The π population of C20 in the pentacene radical cation from energy bounds alone

The pentacene radical cation, C₂₂H₁₄⁺, has the SMILES c1ccc2cc3cc4cc5ccccc5cc4cc3cc2c1 when neutral, whose order numbers its heavy atoms. It is held planar, with these (y, z) in Å and their images under y → −y and z → −z: C1 (0.71, 6.12), C3 (−1.41, 4.93), C4 (−0.72, 3.68), C5 (−1.41, 2.46), C6 (−0.73, 1.23), C7 (−1.41, 0). Hydrogens lie on the outer bisectors, with C–H = 1.09 Å. Ĥ is the Coulomb Hamiltonian of 3 of its 21 valence π electrons (142 electrons in all are frozen) in 13 orbitals: π₁₀² π₁₁¹ of Hartree–Fock (ROHF) in 6-31G, and the 11 virtual π combinations closest to the STO-3G space. Its rounded integrals define a finite-basis problem, not the continuum one. Energies are in mEh, with totals counted from E(ROHF) = −840.777 Eh. The lowest spin-averaged Fock levels are π₁₀ −403, π₁₁ −265 (17% each on C18 and C7), π₁₂ −54 (15% each on C18 and C7), π₁₃ 36, π₁₄ 55 and π₁₅ 108. Percentages are uncertified weights of orbitals on atoms and, below, of vectors in excitations i → a of the ROHF determinant (only the largest are listed).

ψ is the lowest of 184 ²B₁g states (in D₂h), and A is the π population of C20, the number of electrons in its atomic orbital, averaged over its D₂h images. Operators are projected on these states. Atomic orbitals are the valence STO-3G functions, projected on all valence π orbitals, inactive ones included, and Löwdin-orthogonalized. Enclose ⟨A⟩ in ψ from the concavity of the lowest energy of Ĥ + λA, using a sharp floor under the second level and these trial states, found anew at each λ in fixed orbitals: Ritz vectors in the Hartree–Fock determinant's Krylov spaces. Bounds are rounded outwards. Widths are taken from the printed bounds; other table entries, intermediate steps and diagnostics use unrounded values.

As exceptions, the worked example's bounds on ⟨A⟩, its δ, each λ* and ratios quoted in the text come from the printed numbers. The Ritz bound U is rounded up, and Temple's L down.

Shell by shell, ROHF gives 0.6592 (frozen electrons) + 2×0.0718 (π₁₀) + 0.1006 (π₁₁) ≈ 0.903. A's spectrum lies between A₋ = 0.659 and A₊ = 1.181. With ψ as a trial state, the lowest ²B₁g level of Ĥ + λ(A − 0.9) obeys E₀(λ) ≤ E₀(0) + λ(⟨A⟩ − 0.9). So ⟨A⟩ is enclosed by a Ritz bound U ≥ E₀(0) and Temple's L = E − σ²/(β − E) ≤ E₀(±λ), where E and σ are a trial state's mean energy and spread. β is the second level (at λ = 0, 50% π₁₁ → π₁₆) rounded down, and is proved by an untimed Cholesky factorization after lifting the lowest state. λ is in mEh.

Krylov 4 (4 functions) has U = −9.369. At λ = 50, L = −9.2588 − 7.4761²/(289 + 9.2588) ≈ −9.447, so ⟨A⟩ ≥ 0.9 + (−9.447 + 9.369)/50 ≈ 0.898. At λ = −50, L = −9.6833 − 7.1895²/(297 + 9.6833) ≈ −9.852, so ⟨A⟩ ≤ 0.9 + (−9.369 + 9.852)/50 ≈ 0.910.
λ | E | σ | β | L | ⟨A⟩
−200 | −11.833 | 7.54 | 306 | −12.012 | ≤ 0.914
−100 | −10.199 | 7.21 | 300 | −10.367 | ≤ 0.910
−50 | −9.683 | 7.19 | 297 | −9.852 | ≤ 0.910
−20 | −9.471 | 7.23 | 295 | −9.643 | ≤ 0.914
−10 | −9.416 | 7.25 | 294 | −9.590 | ≤ 0.923
0 | −9.370 | 7.28 | 293 | −9.545 | –
10 | −9.331 | 7.31 | 292 | −9.509 | ≥ 0.886
20 | −9.301 | 7.34 | 292 | −9.481 | ≥ 0.894
50 | −9.259 | 7.48 | 289 | −9.447 | ≥ 0.898
100 | −9.351 | 7.78 | 286 | −9.556 | ≥ 0.898
200 | −10.143 | 8.66 | 278 | −10.404 | ≥ 0.894

Summed over excited states, the uncertified curvature −E₀″(0) is χ = 2×0.0447²/303 (50% π₁₁ → π₁₆) + 2×0.0322²/367 (37% π₁₀ → π₁₄) + 2×0.0662²/454 (37% π₁₀ → π₁₉) + 2×0.0692²/550 (59% π₁₁ → π₂₂) + … ≈ 8.19×10⁻⁵. If the uncertainty δ = U − L(0) = 0.176 and χ stayed constant, ±λ would give a width of 2δ/λ + χλ, which is least, 0.011, at λ* = √(0.352/(8.19×10⁻⁵)) ≈ 66. Of the actual 0.012, rounding aside, about 41% comes from the errors of L, 37% from curvature and the rest from the error of U. Upper bounds E cannot replace L: doing so at λ = ±1 would claim [0.904207, 0.904288], and miss the true 0.904138.

For each trial space, trying round λ in a range set by λ*, the excitation gap and A's spread, and with the width in units of 0.000772, the distance from ROHF's 0.903366 to the uncertified true 0.904138:
trial | dimension | ms each | δ | λ* | best λ tried | lower | upper | width
ROHF | 1 | <0.1 | 25 | 780 | ±500 | 0.80 | 0.98 | 230
Krylov 2 | 2 | 0.3 | 3.7 | 300 | ±200 | 0.875 | 0.934 | 76
Krylov 4 | 4 | 0.4 | 0.18 | 66 | ±50 | 0.898 | 0.910 | 16
Krylov 6 | 6 | 0.5 | 0.0088 | 15 | ±20 | 0.9028 | 0.9054 | 3.4
Krylov 8 | 8 | 0.6 | 0.00036 | 3.0 | ±2 | 0.90387 | 0.90440 | 0.69

From Krylov 4 to Krylov 8, δ shrinks 500-fold and the width 23-fold. The ROHF value, 0.903366, is first excluded by Krylov 8, and that proves that correlation in this space raises ⟨A⟩ by 0.00050 to 0.00104. Of the uncertified shift, 0.000772, changes of occupation (chiefly π₁₀ −0.021, π₁₁ −0.005, π₁₂ +0.007, π₁₃ +0.006 and π₁₄ +0.007) supply −0.000498. The other 0.001270 is off-diagonal, A_pq times the density matrix, with its largest terms from π₁₀–π₁₉ (2×0.0599×0.00567 ≈ 0.00068), π₁₁–π₁₆ (2×0.0435×(−0.00557) ≈ −0.00048) and π₁₁–π₂₂ (2×0.0677×0.00280 ≈ 0.00038).